The mixture A₆B₃ in a two-dimensional trap, with Gaussian forces

Six bosons A of mass 3 and three bosons B of mass 1 move in ℝ², each with p²/2m + ½mx² (ħ = ω = 1). A pair at distance r has V = −0.4 exp(−r²) for AA, V = −0.4 exp(−r²) for AB and V = −0.2 exp(−r²) for BB. E is the ground-state energy.

Bounds, including those on the pairs' levels, are rounded outwards (lower ones down, upper ones up). The gap and percentages come from the printed numbers.

The total mass is 18 + 3 = 21. Post's identity makes H − 1 a sum of pair terms ½wp² + ½kr² + V, with k = mm′/21 and w = (m + m′)²/(21mm′). Bazley's projection certifies their levels.
pair | number | k | w | √(wk) | first order | level ≥
AA | 15 | 3/7 | 4/21 | 0.2857 | 0.2857 − 0.2400 | 0.0302
AB | 18 | 1/7 | 16/63 | 0.1905 | 0.1905 − 0.1714 | −0.0085
BB | 3 | 1/21 | 4/21 | 0.09524 | 0.0952 − 0.0667 | 0.0152
So E ≥ 1 + 15 × 0.0302 − 18 × 0.0085 + 3 × 0.0152 = 1.3456.

The internal kinetic energy of A₆ and B₃ can be reshared, since any normalized mix of pᵢ − P/N, pⱼ − P′/N′ and two species' relative momentum is conjugate to r, with P and P′ their total momenta. A share s from N bosons of total mass M gives like pairs w = 4s/M, and n unlike pairs √w = Σ√(s(N − 1)²/Mn) + √((M + M′)²/21MM′n). A gives 0.81 (was 6/7) to AA and 0.19 (was 1/7) to AB; B gives 0.85 (was 6/7) to AB and 0.15 (was 1/7) to BB (0.28 s to optimize).
pair | w, rounded down | √(wk) | first order | level ≥
AA | 0.81 × 2/9 ≥ 0.18000 | 0.2777 | 0.2777 − 0.2427 | 0.0194
AB | [√(0.19 × 25/324) + √(0.85 × 2/27) + √(7/324)]² ≥ 0.26935 | 0.1962 | 0.1962 − 0.1686 | 0.0007
BB | 0.15 × 4/3 ≥ 0.20000 | 0.09759 | 0.0976 − 0.0656 | 0.0191
Now E ≥ 1 + 15 × 0.0194 + 18 × 0.0007 + 3 × 0.0191 = 1.3609.

From above take exp(−½Σar²), with a = 0.59 for AA, 0.23 for AB and 0.078 for BB. A pair has ⟨r²⟩ = R and ⟨exp(−r²)⟩ = (1 + R)^(−1), where R is its resistance in a network of conductances a. Modes within A have stiffness 6 × 0.59 + 3 × 0.23 = 4.23 and within B have stiffness 6 × 0.23 + 3 × 0.078 = 1.614. Energies are rounded up.
pair | R | (1/2)a(1/m + 1/m′) | (1/2)kR | ⟨V⟩ | all such pairs
AA | 2/4.23 ≈ 0.472813 | 0.196667 | 0.101318 | −0.271589 | 0.395940
AB | (5/6)/4.23 + (2/3)/1.614 + 1/4.140 ≈ 0.851604 | 0.153334 | 0.060829 | −0.216028 | −0.033570
BB | 2/1.614 ≈ 1.23916 | 0.078000 | 0.029504 | −0.089319 | 0.054555
With the centre of mass, E ≤ 1.4170.

So 1.3609 ≤ E ≤ 1.4170. The gap 0.0561 is 0.68% of the trial state's Σ|⟨V⟩| = 8.23, and resharing closed 21% of Post's. Gaussians of the unrounded widths overshoot the reshared levels by totals of 0.0102 for AA, 0.0404 for AB and 0.0053 for BB, leaving 0.0002 for the trial state's extra kinetic energy and rounding.

Changing only AB gives:
V for AB | A's share to AB | Post | reshared | upper
0.4 exp(−r²) | 0.039 | 7.447 | 7.642 | 7.868
−0.2 exp(−r²) | 0.13 | 3.251 | 3.259 | 3.294
−0.8 exp(−r²) | 0.3 | −2.993 | −2.812 | −2.720